Eight particles with a power-law potential in two dimensions: the lowest level of each permutation symmetry

Eight particles of equal mass move in the two-dimensional continuum at zero total momentum, with H = Σpᵢ²/2m + Σv(rᵢⱼ) over 28 pairs and v(r) = −1/√r. Units are ħ = m = 1. Functions of their positions are sorted by Young diagrams, from the symmetric [8] to the antisymmetric [1,1,1,1,1,1,1,1]. Bound the bottom E of the spectrum for each diagram with at most four rows. Which orderings follow?

Bounds and ranges are rounded outwards (lower ends down, upper ends up); error margins can move even an exact value by one in its last digit. Gaps come from the printed numbers.

Pairs. At zero total momentum H is the sum over pairs of ap² + v with a = 2/8 (Hall–Post), so an even pair is above that operator's lowest even level, and an odd pair above its lowest odd one (0 if there is none). These are at least −1.025 and −0.545. On average, even pairs outnumber odd ones by the diagram's content, Σ(column − row).
Stars. H is also half the sum, over each choice of a central particle, of the others moving independently around it in ap² + v with a = 1/7 (Lévy-Leblond). They must fill its levels as if each column of the diagram were one kind of fermion. Let Fₙ be the sum of the lowest n states; labels such as 1p count the levels within a partial wave. A column of length n then contributes [(8 − n)Fₙ + nFₙ₋₁]/2. The lowest states are at or above −1.236 (1s), −0.656 (1p ×2) and −0.583 (2s).
diagram | content | even, odd pairs | pairs: E ≥
[8] | 28 | 28, 0 | −28.70
[7,1] | 20 | 24, 4 | −26.78
[6,2] | 14 | 21, 7 | −25.34
[6,1,1] | 12 | 20, 8 | −24.86
[5,3] | 10 | 19, 9 | −24.38
[5,2,1] | 7 | 17.5, 10.5 | −23.66
[5,1,1,1] | 4 | 16, 12 | −22.94
[4,4] | 8 | 18, 10 | −23.90
[4,3,1] | 4 | 16, 12 | −22.94
[4,2,2] | 2 | 15, 13 | −22.46
[4,2,1,1] | 0 | 14, 14 | −21.98
[3,3,2] | 0 | 14, 14 | −21.98
[3,3,1,1] | −2 | 13, 15 | −21.50
[3,2,2,1] | −4 | 12, 16 | −21.02
[2,2,2,2] | −8 | 10, 18 | −20.06
Stars beat pairs for none of these; for [2,2,2,2] they give 4 F₄ + 4 F₃ ≥ −22.72.

Upper bounds come from one determinant for each column, a product that has exactly that symmetry because the columns fill nested sets of oscillator orbitals, the lowest being exp(−r²/2s), filled in the order x, y, xx, xy, …. With Q quanta, their internal kinetic energy is (Q + 7)/2s, and their potential energy is a sum of Talmi integrals Iₖ, the means of v in the densities r²ᵏ exp(−r²/2s). As v is concave in r², any tangent α + λr² lies above it, and that solvable problem bounds E from the same side (envelope theory). The gap to the best lower bound is relative to the size of the lower bound.
diagram | Q | ⟨V⟩ | s | E ≤ | envelope: E ≤ | gap
[8] | 0 | 28I₀ | 0.381 | −27.53 | −20.99 | 4.1%
[7,1] | 1 | 24I₀ + 4I₁ | 0.478 | −25.09 | −19.21 | 6.3%
[6,2] | 2 | (83/4)I₀ + (13/2)I₁ + (3/4)I₂ | 0.585 | −23.08 | −17.76 | 8.9%
[6,1,1] | 2 | 20I₀ + 8I₁ | 0.588 | −22.94 | −17.76 | 7.7%
[5,3] | 3 | (73/4)I₀ + (15/2)I₁ + (9/4)I₂ | 0.7 | −21.41 | −16.55 | 12%
[5,2,1] | 3 | 17I₀ + 10I₁ + I₂ | 0.708 | −21.19 | −16.55 | 10%
[5,1,1,1] | 4 | (31/2)I₀ + (45/4)I₁ − I₂ + (9/4)I₃ | 0.826 | −19.96 | −15.53 | 13%
[4,4] | 4 | (33/2)I₀ + 7I₁ + (9/2)I₂ | 0.823 | −20.04 | −15.53 | 16%
[4,3,1] | 4 | (59/4)I₀ + (21/2)I₁ + (11/4)I₂ | 0.836 | −19.74 | −15.53 | 14%
[4,2,2] | 4 | 14I₀ + 12I₁ + 2I₂ | 0.841 | −19.62 | −15.53 | 13%
[4,2,1,1] | 5 | (209/16)I₀ + (209/16)I₁ − (21/16)I₂ + (51/16)I₃ | 0.965 | −18.64 | −14.66 | 15%
[3,3,2] | 5 | 12I₀ + 12I₁ + 4I₂ | 0.981 | −18.34 | −14.66 | 17%
[3,3,1,1] | 6 | (91/8)I₀ + (107/8)I₁ − (7/8)I₂ + (33/8)I₃ | 1.11 | −17.54 | −13.89 | 18%
[3,2,2,1] | 6 | (83/8)I₀ + (117/8)I₁ − (3/8)I₂ + (27/8)I₃ | 1.12 | −17.36 | −13.89 | 17%
[2,2,2,2] | 8 | (489/64)I₀ + (255/16)I₁ − (37/32)I₂ + (63/16)I₃ + (105/64)I₄ | 1.44 | −15.60 | −12.63 | 22%

What follows. The bounds order 44 of the 105 pairs of diagrams, through chains of these steps: [8] is below [7,1] and [6,2]; [7,1] is below [6,1,1], [5,3], [5,2,1], [5,1,1,1], [4,4] and [4,3,1]; [6,2] is below [5,1,1,1], [4,3,1], [4,2,2], [4,2,1,1], [3,3,2], [3,3,1,1], [3,2,2,1] and [2,2,2,2]; [6,1,1] is below [4,2,2], [4,2,1,1], [3,3,2], [3,3,1,1], [3,2,2,1] and [2,2,2,2]; [5,3] and [5,2,1] are below [3,2,2,1] and [2,2,2,2]. The step from [8] to [7,1] costs between 0.7 and 3.7.